Ground state of 5 logarithmic charges on the interval (−2, 3) beside 3 fixed charges

5 classical unit charges move on the interval (−2, 3), with the pair energy −ln|x − x′|. Each also has the energy U(x) = −(1/2) ln|x + 2| − 3 ln|x| − 5 ln|x − 3|, from a charge 1/2 fixed at −2, a charge 3 fixed at 0 and a charge 5 fixed at 3. Find the lowest energy E₀, and how many charges lie on each side of 0.

Bounds, including the cost of any other n, are rounded outwards (lower ones down, upper ones up). Gaps come from the printed bounds.

With the order fixed, and the number n of charges left of 0, every term is convex, so the energy lies above its tangent plane and a stationary point is that sector's minimum. Following Stieltjes, let y = Π(x − x_i). The force on x_i from the other mobile charges is y″/(2y′), and must equal U′ = −(1/2)/(x + 2) − 3/x − 5/(x − 3). So (x³ − x² − 6x)y″ + (17x² + 11x − 36)y′ vanishes at all 5 zeros of y, and is a multiple of y. The leading power fixes the factor as 105x + λ, with λ still free.

Moving 105xy to the left leaves a tridiagonal eigenvalue problem for λ:
1 ↦ −105x
x ↦ −88x² + 11x − 36
x² ↦ −69x³ + 20x² − 84x
x³ ↦ −48x⁴ + 27x³ − 144x²
x⁴ ↦ −25x⁵ + 32x⁴ − 216x³
x⁵ ↦ 35x⁵ − 300x⁴
The leading minors of λ minus this matrix, by the three-term recursion, are
λ
λ² − 11λ − 3780
λ³ − 31λ² − 10952λ + 75600
λ⁴ − 58λ³ − 20051λ² + 480600λ + 35516880
λ⁵ − 90λ⁴ − 28563λ³ + 1443640λ² + 133688016λ − 1920360960
λ⁶ − 125λ⁵ − 32913λ⁴ + 2878345λ³ + 233543116λ² − 10203941520λ − 199163966400

The last has 6 real roots. Each gives a y with a different n, as isolating its zeros in interval arithmetic shows, so every sector is covered. Σx and E use the unrounded zeros.
λ | Σx | zeros | n | E, at least
−143.848 | −7.154 | −1.962, −1.802, −1.526, −1.154, −0.71 | 5 | −32.4749
−78.691 | −4.548 | −1.954, −1.76, −1.422, −0.95, 1.538 | 4 | −36.1584
−15.325 | −2.013 | −1.942, −1.696, −1.248, 1.087, 1.787 | 3 | −36.190513
49.683 | 0.587 | −1.922, −1.574, 0.778, 1.357, 1.948 | 2 | −32.6364
119.024 | 3.361 | −1.873, 0.57, 1.043, 1.549, 2.071 | 1 | −25.2579
194.156 | 6.366 | 0.432, 0.815, 1.245, 1.703, 2.171 | 0 | −13.5173
Each sector attains its E, so −36.190513 ≤ E₀ ≤ −36.190512, with n = 3. Any other n costs at least 0.032 more. For n = 3, y ≈ x⁵ + 2.013x⁴ − 4.265x³ − 8.918x² + 3.400x + 7.987.

Cluster bounds, for comparison. Averaging over all subsets of m charges, E is 20/(m(m − 1)) times the mean energy of a subset in the weaker field tU, with t = (m − 1)/4. The same equation gives a subset's minimum. The last column is the gap per pair, relative to the unit coupling.
m | t | best positions | minimum | factor | lower bound | gap
2 | 1/4 | −1.869, 1.499 | −4.37574 | 10 | −43.758 | 76%
3 | 1/2 | −1.923, −1.329, 1.525 | −12.00012 | 10/3 | −40.001 | 38%
4 | 3/4 | −1.943, −1.638, −1.084, 1.534 | −22.62421 | 5/3 | −37.708 | 15%